Lehmann's bounds on four ¹Σ⁺ levels of CLi⁷⁺ at R = 1.5 bohr

Two electrons move in the continuum around fixed nuclei: C and Li are a distance R apart, where R = 1.5. In atomic units Ĥ = h₁ + h₂ + 1/r₁₂, with h = −∇²/2 − 6/r_C − 3/r_Li. Energies omit the nuclear repulsion, 18/1.5 = 12. The point group is C∞v, of whose rotations about the z axis only multiples of 45° are used to sort the states. In the sector ¹Σ⁺ (totally symmetric), the levels are E₀ ≤ E₁ ≤ …, with each multiplet counted once. Enclose the lowest few together.

Energy bounds are rounded outwards (lower ones and ρ down, upper ones up), and certified gaps are rounded up. Heights above E₀ and their percentages come from the printed bounds.

The states of h below −1.8 are counted by the eigenvalues above 1 of its Birman–Schwinger kernel. Expanding that in 1300 Sturmians, with a bound on the rest, shows that eigenvalue number 33 is at most 0.978, so there are only 32: 12×σ + 6×π + 3×δ + φ. Gaussian orbitals |i⟩ approximate those, and 2×π + 4×σ more allow for correlation. Bounds on their residuals prove h ≥ Σ eᵢ|i⟩⟨i| − 1.8(1 − P), where P projects on all 40. These are the main ones used below, with their radius about the centre of charge, their mean inverse distance from each kind of centre (which shows where they sit) and their e:

orbital | √⟨r²⟩ | ⟨1/r_C⟩ | ⟨1/r_Li⟩ | e
1σ | 0.573 | 6.00 | 0.67 | −20.014
2σ | 1.00 | 0.84 | 2.69 | −8.754
3σ | 0.922 | 1.45 | 1.47 | −6.429
4σ | 1.3 | 1.56 | 0.51 | −5.994
5σ | 1.8 | 0.63 | 0.84 | −3.877
6σ | 2.1 | 0.61 | 0.76 | −3.067
7σ | 1.7 | 0.79 | 0.88 | −3.046

Without repulsion a configuration has its bare energy, the sum of its e. A state with an electron outside P is only known to lie above −20.014 − 1.8 = −21.814, a ceiling on every bound from these orbitals. Bazley's projection restores part of the repulsion: by Cauchy–Schwarz, 1/r₁₂ is at least the operator that is (Q r₁₂ Q)⁻¹ on a set Q of configurations and 0 elsewhere, so that replacement lowers every level.

Alone in Q, a configuration is lifted by 1/⟨r₁₂⟩, which is less than its true ⟨1/r₁₂⟩, while the others stay at their bare energies. The lowest few are:

sector | configuration | bare | ⟨r₁₂⟩ | bare + 1/⟨r₁₂⟩ | ⟨1/r₁₂⟩
¹Σ⁺ | (1σ)² | −20.014 − 20.014 = −40.028 | 0.3646 | −37.29 | 3.75
¹Σ⁺ | 1σ 2σ | −20.014 − 8.754 = −28.768 | 1.387 | −28.05 | 0.844
¹Σ⁺ | 1σ 3σ | −20.014 − 6.429 = −26.443 | 1.035 | −25.48 | 1.44
¹Σ⁺ | 1σ 4σ | −20.014 − 5.994 = −26.008 | 0.9240 | −24.93 | 1.51
¹Σ⁺ | 1σ 5σ | −20.014 − 3.877 = −23.891 | 1.949 | −23.38 | 0.627
¹Σ⁺ | 1σ 6σ | −20.014 − 3.067 = −23.081 | 2.203 | −22.63 | 0.602
¹Σ⁺ | 1σ 7σ | −20.014 − 3.046 = −23.060 | 1.706 | −22.47 | 0.796

That projection supplies a ρ ≤ Eₙ. Take the lowest n Ritz functions ψ of K correlated Gaussians, with upper bounds λ and residuals r = (Ĥ − λ)ψ. If their matrix of (Ĥ − x)(Ĥ − ρ) has k negative eigenvalues, then at least k levels lie between x and ρ, so Eₙ₋ₖ > x. That is Lehmann's bound. Even with half its kinetic energy, h is certified to stay above −42. So with T the electrons' kinetic energy and any s > 0, Ĥ + c ≥ (T + s)/2 for c = 84 + s/2. Dividing the product by Ĥ + c gives a weighted bound, in which (ρ + c)μ takes the place of ‖r‖² when x is near λ, for a certified μ ≥ 2⟨r|(T + s)⁻¹|r⟩. For comparison, "one by one" estimates the gap from applying that to single functions from the top down, each taking as its ρ the better of the result for the level above and Bazley's bound on it.

¹Σ⁺ has 16·17/2 (σ⊗σ) + 8·9/2 (π⊗π) + 3·4/2 (δ⊗δ) + 1·2/2 (φ⊗φ) = 179 configurations. With Q made from the lowest orbitals:

orbitals | size of Q | E₀ ≥ | E₁ ≥ | E₂ ≥ | E₃ ≥ | E₄ ≥
1 | 1 | −37.286 | −28.768 | −26.443 | −26.008 | −23.891
2 | 3 | −37.280 | −28.044 | −26.443 | −26.008 | −23.891
4 | 4 | −37.273 | −28.044 | −26.443 | −26.008 | −23.891
5 | 7 | −37.235 | −28.009 | −26.008 | −25.361 | −23.891
8 | 13 | −37.188 | −28.006 | −25.365 | −24.871 | −23.891
13 | 22 | −37.181 | −27.998 | −25.363 | −24.867 | −23.365
18 | 47 | −37.159 | −27.996 | −25.312 | −24.818 | −23.357
32 | 106 | −37.145 | −27.994 | −25.293 | −24.801 | −23.341
37 | 134 | −37.063 | −27.986 | −25.284 | −24.789 | −23.325
40 | 179 | −36.788 | −27.978 | −25.157 | −24.675 | −23.315

Take n = 4, ρ = −23.315, s = 20 and c = 94. In brackets is each Ritz value's gap to its weighted lower bound, with both rounded outwards:

K | λ₀ | λ₁ | λ₂ | λ₃ | seconds
8 | −35.733 (39.461) | −26.917 (45.169) | −24.026 (23.773) | −23.795 (18.870) | 0.1
16 | −36.300 (6.984) | −27.678 (13.024) | −24.752 (12.686) | −24.392 (10.180) | 0.2
32 | −36.400 (0.211) | −27.905 (2.412) | −25.017 (4.374) | −24.566 (2.701) | 0.5
64 | −36.413 (0.026) | −27.952 (0.128) | −25.069 (0.473) | −24.594 (0.451) | 1.2
128 | −36.4148 (0.0029) | −27.955 (0.014) | −25.074 (0.045) | −24.598 (0.039) | 5.3
256 | −36.41500 (0.00027) | −27.9560 (0.0014) | −25.0751 (0.0051) | −24.5986 (0.0046) | 20

At K = 256, the certified gaps compare with the estimates from the matrix's diagonal alone:

level | ‖r‖²/(ρ − λ) | unweighted gap | μ(ρ + c)/(ρ − λ) | weighted gap | one by one
E₀ | 11.0/13.10000 ≈ 0.84 | 0.86 | 4.82×10⁻⁵·70.685/13.10000 ≈ 0.00026 | 0.00027 | 0.00038
E₁ | 7.48/4.6410 ≈ 1.6 | 5.5 | 8.55×10⁻⁵·70.685/4.6410 ≈ 0.0013 | 0.0014 | 0.0021
E₂ | 11.1/1.7601 ≈ 6.3 | 6.4 | 0.000125·70.685/1.7601 ≈ 0.0050 | 0.0051 | 0.018
E₃ | 11.2/1.2836 ≈ 8.7 | 5.0 | 8.34×10⁻⁵·70.685/1.2836 ≈ 0.0046 | 0.0046 | 0.0046

level | leading configurations (uncertified) | best enclosure | height above E₀
E₀ | (1σ)² 99% | [−36.41527, −36.41500] | —
E₁ | 1σ 2σ 98% | [−27.9574, −27.9560] | [8.45760, 8.45927] (±0.0099%)
E₂ | 1σ 3σ 94% | [−25.0802, −25.0751] | [11.33480, 11.34017] (±0.024%)
E₃ | 1σ 4σ 94% | [−24.6032, −24.5986] | [11.81180, 11.81667] (±0.021%)